Anticommutators of three-fermion operators for the Hubbard model on a graph of eight sites and nine bonds

The number of electrons is free. H is the hopping below for each spin, plus U(n↑ − ½)(n↓ − ½) on each site. Enclose the lowest eigenvalue E₀ for
  (a) the hopping (−2c₁†c₂ − 4c₂†c₃ − c₂†c₄ − 2c₃†c₅ − 4c₄†c₅ − c₄†c₆ − 2c₅†c₇ − c₅†c₈ − 2c₆†c₈ + h.c.), with U = 16
  (b) the hopping (−4c₁†c₂ − 4c₂†c₃ − c₂†c₄ − 4c₃†c₅ − 2c₄†c₅ − c₄†c₆ − 2c₅†c₇ − 2c₅†c₈ − 2c₆†c₈ + h.c.), with U = 24
  (c) the hopping (−2c₁†c₂ − 4c₂†c₃ − 3c₂†c₄ − 3c₃†c₅ − 2c₄†c₅ − 3c₄†c₆ − 3c₅†c₇ − 2c₅†c₈ − 2c₆†c₈ + h.c.), with U = 32
  (d) the hopping (−2c₁†c₂ − 3c₂†c₃ − c₂†c₄ − 2c₃†c₅ − 2c₄†c₅ − 3c₄†c₆ − c₅†c₇ − 2c₅†c₈ − 3c₆†c₈ + h.c.), with U = 16

Bounds are rounded outwards (lower ones down, upper ones up). Percentages come from the rounded numbers as printed.

(a) For the annihilator χ of one site and spin, let ζ = 2n − 1 for the opposite spin there. Let η be (U/8)ζχ plus each neighbour's annihilator times a share of that bond's hopping. Then η†η + ηη† is the number r², the sum of the squared coefficients. With A = rχ + η and B = rχ − η, A†A + BB† = 2r(r + K), where K is the site's shares of the bonds plus half its interaction. So K ≥ −r. Take
  at c₁, η = 2ζc₁ − c₂, r² = 4 + 1 = 5
  at c₂, η = 2ζc₂ − c₁ − 2c₃ − (1/2)c₄, r² = 4 + 1 + 4 + 1/4 = 37/4
  at c₃, η = 2ζc₃ − 2c₂ − c₅, r² = 4 + 4 + 1 = 9
  at c₄, η = 2ζc₄ − (1/2)c₂ − 2c₅ − (1/2)c₆, r² = 4 + 1/4 + 4 + 1/4 = 17/2
  at c₅, η = 2ζc₅ − c₃ − 2c₄ − c₇ − (1/2)c₈, r² = 4 + 1 + 4 + 1 + 1/4 = 41/4
  at c₆, η = 2ζc₆ − (1/2)c₄ − c₈, r² = 4 + 1/4 + 1 = 21/4
  at c₇, η = 2ζc₇ − c₅, r² = 4 + 1 = 5
  at c₈, η = 2ζc₈ − (1/2)c₅ − c₆, r² = 4 + 1/4 + 1 = 21/4
Each bond's two shares add up to its hopping, so H is the sum of the K over sites and spins, and E₀ ≥ −2(√5 + √37/2 + 3 + √34/2 + √41/2 + √21/2 + √5 + √21/2) = −6 − 4√5 − 2√21 − √34 − √37 − √41 ≥ −42.4263.

For an upper bound, use a product of dimers, between which hopping has mean 0. A dimer with hopping t and repulsions U and U′ has the ground-state energy −√(4t² + (U + U′)²/16), and a lone electron has −U/4. Take the dimers 2–3, 4–5 and 6–8, and one electron on each remaining site. Then E₀ ≤ −√(64 + 64) − √(64 + 64) − √(16 + 64) − 4 − 4 = −8 − 16√2 − 4√5 ≤ −39.5716.

Hence −42.4263 ≤ E₀ ≤ −39.5716, a gap of 38% of the trial energy's depth below the level of separate atoms (at −32).

(b) Take
  at c₁, η = 3ζc₁ − 2c₂, r² = 9 + 4 = 13
  at c₂, η = 3ζc₂ − 2c₁ − 2c₃ − (1/2)c₄, r² = 9 + 4 + 4 + 1/4 = 69/4
  at c₃, η = 3ζc₃ − 2c₂ − 2c₅, r² = 9 + 4 + 4 = 17
  at c₄, η = 3ζc₄ − (1/2)c₂ − c₅ − (1/2)c₆, r² = 9 + 1/4 + 1 + 1/4 = 21/2
  at c₅, η = 3ζc₅ − 2c₃ − c₄ − c₇ − c₈, r² = 9 + 4 + 1 + 1 + 1 = 16
  at c₆, η = 3ζc₆ − (1/2)c₄ − c₈, r² = 9 + 1/4 + 1 = 41/4
  at c₇, η = 3ζc₇ − c₅, r² = 9 + 1 = 10
  at c₈, η = 3ζc₈ − c₅ − c₆, r² = 9 + 1 + 1 = 11
So E₀ ≥ −2(√13 + √69/2 + √17 + √42/2 + 4 + √41/2 + √10 + √11) ≥ −57.6057.

Take the dimers 1–2, 3–5 and 6–8, and one electron on each remaining site. Then E₀ ≤ −√(64 + 144) − √(64 + 144) − √(16 + 144) − 6 − 6 = −12 − 4√10 − 8√13 ≤ −53.4935.

Hence −57.6057 ≤ E₀ ≤ −53.4935, a gap of 75% of the trial energy's depth below the level of separate atoms (at −48).

(c) Take
  at c₁, η = 4ζc₁ − c₂, r² = 16 + 1 = 17
  at c₂, η = 4ζc₂ − c₁ − 2c₃ − (3/2)c₄, r² = 16 + 1 + 4 + 9/4 = 93/4
  at c₃, η = 4ζc₃ − 2c₂ − (3/2)c₅, r² = 16 + 4 + 9/4 = 89/4
  at c₄, η = 4ζc₄ − (3/2)c₂ − c₅ − (3/2)c₆, r² = 16 + 9/4 + 1 + 9/4 = 43/2
  at c₅, η = 4ζc₅ − (3/2)c₃ − c₄ − (3/2)c₇ − c₈, r² = 16 + 9/4 + 1 + 9/4 + 1 = 45/2
  at c₆, η = 4ζc₆ − (3/2)c₄ − c₈, r² = 16 + 9/4 + 1 = 77/4
  at c₇, η = 4ζc₇ − (3/2)c₅, r² = 16 + 9/4 = 73/4
  at c₈, η = 4ζc₈ − c₅ − c₆, r² = 16 + 1 + 1 = 18
So E₀ ≥ −2(√17 + √93/2 + √89/2 + √86/2 + 3√10/2 + √77/2 + √73/2 + 3√2) ≥ −71.8886.

Take the dimers 2–3, 4–6 and 5–7, and one electron on each remaining site. Then E₀ ≤ −√(64 + 256) − √(36 + 256) − √(36 + 256) − 8 − 8 = −16 − 8√5 − 4√73 ≤ −68.0645.

Hence −71.8886 ≤ E₀ ≤ −68.0645, a gap of 94% of the trial energy's depth below the level of separate atoms (at −64).

(d) Take
  at c₁, η = 2ζc₁ − c₂, r² = 4 + 1 = 5
  at c₂, η = 2ζc₂ − c₁ − (3/2)c₃ − (1/2)c₄, r² = 4 + 1 + 9/4 + 1/4 = 15/2
  at c₃, η = 2ζc₃ − (3/2)c₂ − c₅, r² = 4 + 9/4 + 1 = 29/4
  at c₄, η = 2ζc₄ − (1/2)c₂ − c₅ − (3/2)c₆, r² = 4 + 1/4 + 1 + 9/4 = 15/2
  at c₅, η = 2ζc₅ − c₃ − c₄ − (1/2)c₇ − c₈, r² = 4 + 1 + 1 + 1/4 + 1 = 29/4
  at c₆, η = 2ζc₆ − (3/2)c₄ − (3/2)c₈, r² = 4 + 9/4 + 9/4 = 17/2
  at c₇, η = 2ζc₇ − (1/2)c₅, r² = 4 + 1/4 = 17/4
  at c₈, η = 2ζc₈ − c₅ − (3/2)c₆, r² = 4 + 1 + 9/4 = 29/4
So E₀ ≥ −2(√5 + √30/2 + √29/2 + √30/2 + √29/2 + √34/2 + √17/2 + √29/2) = −2√5 − √17 − 3√29 − 2√30 − √34 ≥ −41.5362.

Take the dimers 2–3, 4–5 and 6–8, and one electron on each remaining site. Then E₀ ≤ −√(36 + 64) − √(16 + 64) − √(36 + 64) − 4 − 4 = −28 − 4√5 ≤ −36.9442.

Hence −41.5362 ≤ E₀ ≤ −36.9442, a gap of 93% of the trial energy's depth below the level of separate atoms (at −32).